Bottom of the lowest band, from local energies, in a square lattice with plane group p4gm

A particle in the infinite continuum has H = −∇² + V, where

V = 8 C₁ + 8 C₂
C₁ = sin 2x sin y − sin x sin 2y
C₂ = cos 2x cos 2y

Lengths are in units of a/2π and energies of (2πħ/a)²/2m, for a square of side a. Reciprocal vectors G = (h, j) have integer entries, and |G|² = h² + j². Bound the least energy E₀, which is measured from V's mean.

Bounds are rounded outwards (lower ones down, upper ones up). Percentages come from the printed numbers.

Term by term V ≥ −(8×2 + 8×1) = −24, and subdividing the cell proves V ≥ v = −12.2. To improve on E₀ ≥ −12.2, write H = (∇ + ∇S)†·(∇ + ∇S) + ε, with S real and periodic. Here ε = V + ∇²S − |∇S|² is the local energy of exp(−S). The first term is nonnegative and annihilates exp(−S), so min ε ≤ E₀ ≤ max ε (Barta).

Build S from C₁ and C₂. Each symmetrized wave C below has −∇²C = tC, so its coefficient in ∇Cᵢ·∇Cⱼ is that in CᵢCⱼ times (tᵢ + tⱼ − t)/2.

wave | t | size at most
C₁ | 5 | 2
C₂ | 8 | 1
C₃ = cos x cos y | 2 | 1
C₄ = cos 2x + cos 2y | 4 | 2
C₅ = cos 3x cos y + cos x cos 3y | 10 | 2
C₆ = cos 4x + cos 4y | 16 | 2
C₇ = sin 4x sin y − sin x sin 4y | 17 | 2
C₈ = cos 3x cos 3y | 18 | 1
C₉ = cos 4x cos 2y + cos 2x cos 4y | 20 | 2
C₁₀ = sin 4x sin 3y − sin 3x sin 4y | 25 | 2
C₁₁ = cos 4x cos 4y | 32 | 1

C₁² = 1/2 − (1/2) C₃ − (1/4) C₄ + (1/2) C₅ − (1/4) C₆ − (1/2) C₈ + (1/4) C₉, so |∇C₁|² = 5/2 − 2 C₃ − (3/4) C₄ + (3/4) C₆ + 2 C₈ − (5/4) C₉
C₁C₂ = −(1/4) C₇ + (1/4) C₁₀, so ∇C₁·∇C₂ = (1/2) C₇ − (3/2) C₁₀
C₂² = 1/4 + (1/4) C₆ + (1/4) C₁₁, so |∇C₂|² = 2 − 2 C₁₁

For S = s₁C₁ + s₂C₂, ε has mean −2.5 s₁² − 2 s₂², and its terms include C₁ times 8 − 5 s₁ and C₂ times 8 − 8 s₂.

The coefficients 1.6 and 1 would make ∇²S cancel V. Tuned for a term-by-term estimate, S = 0.12 C₁ + 0.88 C₂ gives
ε = −1.5848 + 7.4 C₁ + 0.96 C₂ + 0.0288 C₃ + 0.0108 C₄ − 0.0108 C₆ − 0.1056 C₇ − 0.0288 C₈ + 0.018 C₉ + 0.3168 C₁₀ + 1.5488 C₁₁.
The waves add up to at most 18.291 in size, so E₀ ≥ −19.88, which is no better than v.

Tuned for the true minimum, S = 0.69 C₁ + 0.52 C₂ gives
ε = −1.73105 + 4.55 C₁ + 3.84 C₂ + 0.9522 C₃ + 0.357075 C₄ − 0.357075 C₆ − 0.3588 C₇ − 0.9522 C₈ + 0.595125 C₉ + 1.0764 C₁₀ + 0.5408 C₁₁.
Subdivision proves −7.15 ≤ ε ≤ 8.0 everywhere.

Since min ε is concave in S, it can be maximized numerically, and then proved by subdivision. The listed waves join S in order of their terms' sizes in the last ε above. The shortfall is measured from the upper end of −5.8322 ≤ E₀ ≤ −5.8321, which Ritz's method and a Schur complement give in 476 fully symmetric functions (the ground state is positive, so it has that symmetry).

waves in S | rounded coefficients of C₁, C₂ | E₀ ≥ | relative shortfall | time
C₁ and C₂ | 0.69, 0.52 | −7.15 | 23% | 39 ms
+ C₉, C₁₀ | 0.80, 0.57 | −6.91 | 18% | 64 ms
+ C₃, C₇, C₈ | 0.91, 0.58 | −6.55 | 12% | 0.1 s
+ C₄, C₅, C₆, C₁₁ | 0.91, 0.71 | −6.14 | 5.3% | 0.3 s
+ 11 more from the previous row's ε | 1.1, 0.77 | −5.94 | 1.9% | 2.0 s
+ 22 more from the previous row's ε | 1.1, 0.83 | −5.869 | 0.63% | 3.0 s

Add one wave to C₁ and C₂ and optimize again, for six of the nine others. C₃ with a rounded coefficient of 0.17 gives E₀ ≥ −7.00 (removing 11% of the shortfall), C₄ with −0.014 gives −7.11 (3.0%), C₈ with −0.028 gives −6.98 (13%) and C₉ with 0.018 gives −6.92 (17%). C₇ and C₁₀ each remove little or nothing.

Second-order perturbation theory gives −8²×(1/2)/5 − 8²×(1/4)/8 ≈ −8.400, which is provably too low, by about 44% of |E₀|.